Supersymmetric fermions on a graph of seven sites and nine bonds

Spinless fermions may not occupy both ends of a bond, and the bonds are 1–2, 1–3, 2–3, 3–4, 3–5, 3–6, 3–7, 4–7, 5–6. Pᵢ projects on the states with all neighbours of i empty, and H = Σᵢ λᵢ²Pᵢ + Σ λᵢλⱼ(Pᵢc†ᵢcⱼPⱼ + h.c.), the second sum over bonds. Find the lowest eigenvalue E₀, and the particle numbers N at which it occurs, for
  (a) λ = (1, 1, 1, 1, 1, 1, 1)
  (b) λ = (1, 1, 3, 1, 1, 1, 1)
  (c) λ = (2, 3, 2, 3, 3, 2, 2)

(a) Q = Σ λᵢcᵢPᵢ has Q² = 0 and QQ† + Q†Q = H. So H ≥ 0, and Q pairs every state of positive energy with one of the other parity. Counting configurations by N gives Witten's index 1 − 7 + 12 − 8 = −2, so E₀ = 0. With kets listing the occupied sites, created in ascending order, Q|i⟩ = λᵢ|∅⟩ and
  Q|14⟩ = −|1⟩ + |4⟩; Q|15⟩ = −|1⟩ + |5⟩; Q|16⟩ = −|1⟩ + |6⟩; Q|17⟩ = −|1⟩ + |7⟩; Q|24⟩ = −|2⟩ + |4⟩; Q|25⟩ = −|2⟩ + |5⟩; Q|26⟩ = −|2⟩ + |6⟩; Q|27⟩ = −|2⟩ + |7⟩; Q|45⟩ = −|4⟩ + |5⟩; Q|46⟩ = −|4⟩ + |6⟩; Q|57⟩ = −|5⟩ + |7⟩; Q|67⟩ = −|6⟩ + |7⟩
  Q|145⟩ = |14⟩ − |15⟩ + |45⟩; Q|146⟩ = |14⟩ − |16⟩ + |46⟩; Q|157⟩ = |15⟩ − |17⟩ + |57⟩; Q|167⟩ = |16⟩ − |17⟩ + |67⟩; Q|245⟩ = |24⟩ − |25⟩ + |45⟩; Q|246⟩ = |24⟩ − |26⟩ + |46⟩; Q|257⟩ = |25⟩ − |27⟩ + |57⟩; Q|267⟩ = |26⟩ − |27⟩ + |67⟩
On N = 1 to 3, Q has the ranks 1, 5, 7, whatever the λ, as rescaling each ket by the product of its λᵢ shows. A sector has as many zero-energy states as configurations, minus the ranks of Q into it and out of it. At N = 1 the number of zero-energy states is 7 − 1 − 5 = 1, namely |1⟩ + |2⟩ − 6|3⟩ + |4⟩ + |5⟩ + |6⟩ + |7⟩. On that state Q gives the coefficients 1 + 1 − 6 + 1 + 1 + 1 + 1 on |∅⟩, and Q† gives −1 + 1 on |14⟩, −1 + 1 on |15⟩, −1 + 1 on |16⟩, −1 + 1 on |17⟩, −1 + 1 on |24⟩, −1 + 1 on |25⟩, −1 + 1 on |26⟩, −1 + 1 on |27⟩, −1 + 1 on |45⟩, −1 + 1 on |46⟩, −1 + 1 on |57⟩, −1 + 1 on |67⟩. All these sums vanish. At N = 3 the number of zero-energy states is 8 − 7 = 1, namely |145⟩ − |146⟩ + |157⟩ − |167⟩ − |245⟩ + |246⟩ − |257⟩ + |267⟩. On that state Q gives the coefficients 1 − 1 on |14⟩, −1 + 1 on |15⟩, 1 − 1 on |16⟩, −1 + 1 on |17⟩, −1 + 1 on |24⟩, 1 − 1 on |25⟩, −1 + 1 on |26⟩, 1 − 1 on |27⟩, 1 − 1 on |45⟩, −1 + 1 on |46⟩, 1 − 1 on |57⟩, −1 + 1 on |67⟩, and Q† finds no free site. All these sums vanish. So E₀ = 0, and it occurs only at N = 1 and 3.

(b) Now
  Q|14⟩ = −|1⟩ + |4⟩; Q|15⟩ = −|1⟩ + |5⟩; Q|16⟩ = −|1⟩ + |6⟩; Q|17⟩ = −|1⟩ + |7⟩; Q|24⟩ = −|2⟩ + |4⟩; Q|25⟩ = −|2⟩ + |5⟩; Q|26⟩ = −|2⟩ + |6⟩; Q|27⟩ = −|2⟩ + |7⟩; Q|45⟩ = −|4⟩ + |5⟩; Q|46⟩ = −|4⟩ + |6⟩; Q|57⟩ = −|5⟩ + |7⟩; Q|67⟩ = −|6⟩ + |7⟩
  Q|145⟩ = |14⟩ − |15⟩ + |45⟩; Q|146⟩ = |14⟩ − |16⟩ + |46⟩; Q|157⟩ = |15⟩ − |17⟩ + |57⟩; Q|167⟩ = |16⟩ − |17⟩ + |67⟩; Q|245⟩ = |24⟩ − |25⟩ + |45⟩; Q|246⟩ = |24⟩ − |26⟩ + |46⟩; Q|257⟩ = |25⟩ − |27⟩ + |57⟩; Q|267⟩ = |26⟩ − |27⟩ + |67⟩
On N = 1 to 3, Q has the ranks 1, 5, 7. At N = 1 the number of zero-energy states is 7 − 1 − 5 = 1, namely |1⟩ + |2⟩ − 2|3⟩ + |4⟩ + |5⟩ + |6⟩ + |7⟩. On that state Q gives the coefficients 1 + 1 − 6 + 1 + 1 + 1 + 1 on |∅⟩, and Q† gives −1 + 1 on |14⟩, −1 + 1 on |15⟩, −1 + 1 on |16⟩, −1 + 1 on |17⟩, −1 + 1 on |24⟩, −1 + 1 on |25⟩, −1 + 1 on |26⟩, −1 + 1 on |27⟩, −1 + 1 on |45⟩, −1 + 1 on |46⟩, −1 + 1 on |57⟩, −1 + 1 on |67⟩. All these sums vanish. At N = 3 the number of zero-energy states is 8 − 7 = 1, namely |145⟩ − |146⟩ + |157⟩ − |167⟩ − |245⟩ + |246⟩ − |257⟩ + |267⟩. On that state Q gives the coefficients 1 − 1 on |14⟩, −1 + 1 on |15⟩, 1 − 1 on |16⟩, −1 + 1 on |17⟩, −1 + 1 on |24⟩, 1 − 1 on |25⟩, −1 + 1 on |26⟩, 1 − 1 on |27⟩, 1 − 1 on |45⟩, −1 + 1 on |46⟩, 1 − 1 on |57⟩, −1 + 1 on |67⟩, and Q† finds no free site. All these sums vanish. So E₀ = 0, and it occurs only at N = 1 and 3.

(c) Now
  Q|14⟩ = −3|1⟩ + 2|4⟩; Q|15⟩ = −3|1⟩ + 2|5⟩; Q|16⟩ = −2|1⟩ + 2|6⟩; Q|17⟩ = −2|1⟩ + 2|7⟩; Q|24⟩ = −3|2⟩ + 3|4⟩; Q|25⟩ = −3|2⟩ + 3|5⟩; Q|26⟩ = −2|2⟩ + 3|6⟩; Q|27⟩ = −2|2⟩ + 3|7⟩; Q|45⟩ = −3|4⟩ + 3|5⟩; Q|46⟩ = −2|4⟩ + 3|6⟩; Q|57⟩ = −2|5⟩ + 3|7⟩; Q|67⟩ = −2|6⟩ + 2|7⟩
  Q|145⟩ = 3|14⟩ − 3|15⟩ + 2|45⟩; Q|146⟩ = 2|14⟩ − 3|16⟩ + 2|46⟩; Q|157⟩ = 2|15⟩ − 3|17⟩ + 2|57⟩; Q|167⟩ = 2|16⟩ − 2|17⟩ + 2|67⟩; Q|245⟩ = 3|24⟩ − 3|25⟩ + 3|45⟩; Q|246⟩ = 2|24⟩ − 3|26⟩ + 3|46⟩; Q|257⟩ = 2|25⟩ − 3|27⟩ + 3|57⟩; Q|267⟩ = 2|26⟩ − 2|27⟩ + 3|67⟩
On N = 1 to 3, Q has the ranks 1, 5, 7. At N = 1 the number of zero-energy states is 7 − 1 − 5 = 1, namely 4|1⟩ + 6|2⟩ − 39|3⟩ + 6|4⟩ + 6|5⟩ + 4|6⟩ + 4|7⟩. On that state Q gives the coefficients 8 + 18 − 78 + 18 + 18 + 8 + 8 on |∅⟩, and Q† gives −12 + 12 on |14⟩, −12 + 12 on |15⟩, −8 + 8 on |16⟩, −8 + 8 on |17⟩, −18 + 18 on |24⟩, −18 + 18 on |25⟩, −12 + 12 on |26⟩, −12 + 12 on |27⟩, −18 + 18 on |45⟩, −12 + 12 on |46⟩, −12 + 12 on |57⟩, −8 + 8 on |67⟩. All these sums vanish. At N = 3 the number of zero-energy states is 8 − 7 = 1, namely 12|145⟩ − 18|146⟩ + 18|157⟩ − 27|167⟩ − 8|245⟩ + 12|246⟩ − 12|257⟩ + 18|267⟩. On that state Q gives the coefficients 36 − 36 on |14⟩, −36 + 36 on |15⟩, 54 − 54 on |16⟩, −54 + 54 on |17⟩, −24 + 24 on |24⟩, 24 − 24 on |25⟩, −36 + 36 on |26⟩, 36 − 36 on |27⟩, 24 − 24 on |45⟩, −36 + 36 on |46⟩, 36 − 36 on |57⟩, −54 + 54 on |67⟩, and Q† finds no free site. All these sums vanish. So E₀ = 0, and it occurs only at N = 1 and 3.